A one-dimensional complex A₂BC with contact forces

The real line holds two bosons A of mass 4 and charge −1, one particle B of mass 1 and charge 1 and one particle C of mass 2 and charge 1. H = Σpᵢ²/2mᵢ + Σgᵢⱼδ(xᵢ − xⱼ) over six pairs (ħ = 1), with the charges' products g(AA) = 1, g(AB) = −1, g(AC) = −1 and g(BC) = 1. Is A₂BC stable, and where is the bottom E of its spectrum?

Decimal bounds, including those on the margin of stability, are rounded outwards (lower ones down, upper ones up). Percentages come from the printed bounds.

A pair of reduced mass μ has the cusp exp(−κ|x|), with κ = −μg: κ(AA) = −1 × 2 = −2, κ(AB) = 1 × 4/5 = 4/5, κ(AC) = 1 × 4/3 = 4/3 and κ(BC) = −1 × 2/3 = −2/3. So AB is bound at −½ × 4/5 × 1 = −2/5 and AC is bound at −½ × 4/3 × 1 = −2/3.

Hall–Post: the internal kinetic energy is the sum of the pairs' relative ones with weights (mᵢ + mⱼ)/11, and each weight divides that pair's energy. Dropping the AA and BC repulsion leaves E ≥ −2 × (2/5)/(5/11) − 2 × (2/3)/(6/11) = −946/225 ≥ −4.2045.

Barta: E is at least the least Hψ/ψ of any positive ψ. The product ψ of the six cusps cancels every δ, and decays in each gap at the rate a = Σκ of the pairs spanning it. With vᵢ = −∂ᵢ ln ψ/mᵢ, the six orderings up to reflection have
ordering | a | v | Hψ/ψ = −Σ½mv²
AABC | 2/15, 64/15, 2 | −1/30, −31/30, 34/15, 1 | −1/450 − 961/450 − 578/225 − 1 = −428/75
AACB | 2/15, 64/15, 14/15 | −1/30, −31/30, 5/3, 14/15 | −1/450 − 961/450 − 25/9 − 98/225 = −1204/225
ABAC | 2/15, −8/15, 2 | −1/30, 2/3, −19/30, 1 | −1/450 − 2/9 − 361/450 − 1 = −152/75
ABCA | 2/15, −8/15, 2/15 | −1/30, 2/3, −1/3, 1/30 | −1/450 − 2/9 − 1/9 − 1/450 = −76/225
ACAB | 2/15, −8/15, 14/15 | −1/30, 1/3, −11/30, 14/15 | −1/450 − 1/9 − 121/450 − 98/225 = −184/225
BAAC | 14/15, −8/15, 2 | −14/15, 11/30, −19/30, 1 | −98/225 − 121/450 − 361/450 − 1 = −188/75
The least value, in AABC, proves E ≥ −428/75 ≥ −5.7067. The rate between AB and AC is −8/15, so ψ is not normalizable and is no trial state.

The v need not be a gradient. Squaring ∂ᵢ + mᵢvᵢ proves E ≥ −max Σ½mv² whenever the separation speeds of two neighbours, before and after their exchange, add up to at least −2g: −2 for AA, 2 for AB, 2 for AC and −2 for BC. The optimum rounds to this, with v reversed and negated in mirror images.
ordering | v | Σ½mv²
AABC | 0, −0.52, 1.56, 0.27 | 1.8305
AACB | 0, −0.6, 1.03, 0.32 | 1.8321
ABAC | −0.61, 0.14, 0.06, 1.04 | 1.8428
ABCA | −0.59, 0.61, −0.39, 0.63 | 1.82815
ACAB | −0.66, 0, 0.37, 1.17 | 1.82945
BAAC | −1, 0.25, −0.45, 0.89 | 1.8221
In BAAC, for instance, BA has 1.25 + 0.75 = 2 with ABAC, AA has 2 × (−0.7) = −1.4 and AC has 1.34 + 0.66 = 2 with BACA. Hence E ≥ −1.8428.

For an upper bound, let the rate in a gap depend freely on the two groups that it separates: a = 1.4 for A–ABC, 1 for B–A₂C, 1.8 for C–A₂B, 3.6 for A₂–BC and 0.91 for AB–AC.
ordering | probability | v | Σ½mv² | contacts Σga
AABC | 0.0408 | −0.35, −0.55, 1.8, 0.9 | 3.280 | 1.4 − 3.6 + 1.8 = −0.4
AACB | 0.0735 | −0.35, −0.55, 1.3, 1 | 3.040 | 1.4 − 3.6 + 1 = −1.2
ABAC | 0.1615 | −0.35, 0.49, −0.2225, 0.9 | 1.274 | −1.4 − 0.91 − 1.8 = −4.11
ABCA | 0.2076 | −0.35, 0.49, −0.245, 0.35 | 0.6701 | −1.4 + 0.91 − 1.4 = −1.89
ACAB | 0.2906 | −0.35, 0.245, −0.0225, 1 | 0.8060 | −1.4 − 0.91 − 1 = −3.31
BAAC | 0.2260 | −1, 0.0225, −0.2225, 0.9 | 1.410 | −1 + 0.91 − 1.8 = −1.89
The unrounded entries give E ≤ −1.2946, and sums of 3, 8 and 24 such functions, with identical particles told apart and then symmetrized, give −1.3105, −1.3865 and −1.4057 (1.4 s).

Against E ≤ −1.4057, relative gaps are 199% for Hall–Post, 306% for Barta and 30% for the unrounded v, whose bound is −1.8295 (20 ms). Dropping the AA repulsion lowers that to −2.126. Dropping the BC repulsion lowers that to −2.344. Uncertified, the optimum's multipliers (and the trial state) give probability 0.187 (0.280) to ACAB, 0.275 (0.222) to BAAC and 0.113 (0.173) to ABAC, the trial state's three likeliest orderings, while ⟨δ⟩ is under 0.01 (0.30) for AA, 0.76 (0.68) for AB, 1.22 (1.05) for AC and 0.30 (0.35) for BC.

The same bound on the fragments gives thresholds of at least −1.3447 for B + A₂C, −16/15 for AB + AC, at least −0.9236 for C + A₂B, at least −0.8316 for A + ABC and 0 for A₂ + BC. So A₂BC is stable, by at least 0.0610, or about 4.3% of |E|.